Gap of an XYZ ferromagnet at its factorizing field on the triangular lattice with a site on every edge

Spins ½ sit on the triangular lattice with a site on every edge (each corner site has 6 neighbours; each edge site has 2 neighbours). H sums a term h over the bonds: P + Q, where P projects on 3|↑↑⟩ − 5|↓↓⟩ and Q on the singlet. Bound the least nonzero level Δ in the limit of large tori.

All bounds are rounded outwards (lower ones down, upper ones up). The percentage width comes from the printed bounds.

In Pauli matrices, h = 1/2 − (8/17)XX′ − (1/34)YY′ − (2/17)(Z + Z′). The two uniform products of |↑⟩ ± (√15/5)|↓⟩ have zero energy, and overlap by 1/4 per site. This H also governs the second moments of a random circuit of Haar gates on sites of dimension 4.

Upper bounds. Call one ground state's spin 0 and the orthogonal spin 1. Then h gives 01 the energy 16/17 and 11 the energy 2/17, with amplitude −1/17 for 01 ↔ 10 and −√15/17 for 01 ↔ 11. Waves of a few flips become orthogonal to both ground states on large tori. One flip spread evenly over all sites costs 3 × 15/17 = 45/17. The normalized uniform waves of one flip on corner sites, one flip on edge sites and two on bonds have the matrix [[96/17,−2√3/17,−3√10/17], [−2√3/17,32/17,−√30/17], [−3√10/17,−√30/17,98/17]], whose lowest level gives Δ ≤ 1.84. The best one-flip Bloch wave found gives Δ ≤ 1.88. Bloch waves of all configurations within 1 move of one flip (10 per cell, 0.04 s) give 1.84, and 99.2% of the best one's weight is on single flips. Allowing up to 5 moves gains nothing in the first 3 digits.

Lower bounds come from H² ≥ γH. In H², products of disjoint bonds are ≥ 0, and adjacent ones obey {h,h′} ≥ −c(h + h′), with c set by the worse parity sector of three spins:
on ↑↑↑, ↓↓↑, ↓↑↓, ↑↓↓: h + h′ = [[18,−15,0,−15], [−15,42,−17,0], [0,−17,34,−17], [−15,0,−17,42]]/34, {h,h′} = [[81,−195,255,−195], [−195,425,−357,257], [255,−357,289,−357], [−195,257,−357,425]]/578, c = 4/17
Also h² = h. So each bond is left with γ = 1 − 6 × 4/17 ≈ −0.41, which proves nothing.

Knabe's argument squares the star of bonds at each site, which counts each adjacent pair once and each h² twice. The star of 6 at corner sites has gap ≥ 0.915 and the star of 2 at edge sites has gap 13/17. Then each bond is left with γ = 0.915 + 13/17 − 1, and Δ ≥ 0.679.
The hexagons of bonds have gap (34 − 8√3)/17 ≥ 1.184. Square each instead, with weight 1/2 so that no product is overcounted, correct the count of h², and pay c for the adjacent pairs left over. Then each bond is left with γ = 1 × 1.184 − 4 × 4/17, and Δ ≥ 0.242.

A semidefinite program instead splits H² − γH, sharing out its nearby products and each P and Q among clusters so that every cluster's operator is ≥ 0:
clusters added | shapes so far | unknown weights | Δ ≥ | seconds
three connected sites | 2 | 4 | fails (≈ −0.41) | 0.01
a site with its neighbours and all their mutual bonds | 3 | 7 | 0.679 | 0.08
loops of 6 sites | 4 | 13 | 1.14 | 0.1
all connected sets of 4 | 7 | 34 | 1.28 | 0.2
all connected sets of 5 | 19 | 147 | 1.43 | 0.5
Without the products of disjoint bonds, the last row would give 0.680.

So 1.43 ≤ Δ ≤ 1.84, a width of 22% of the upper bound.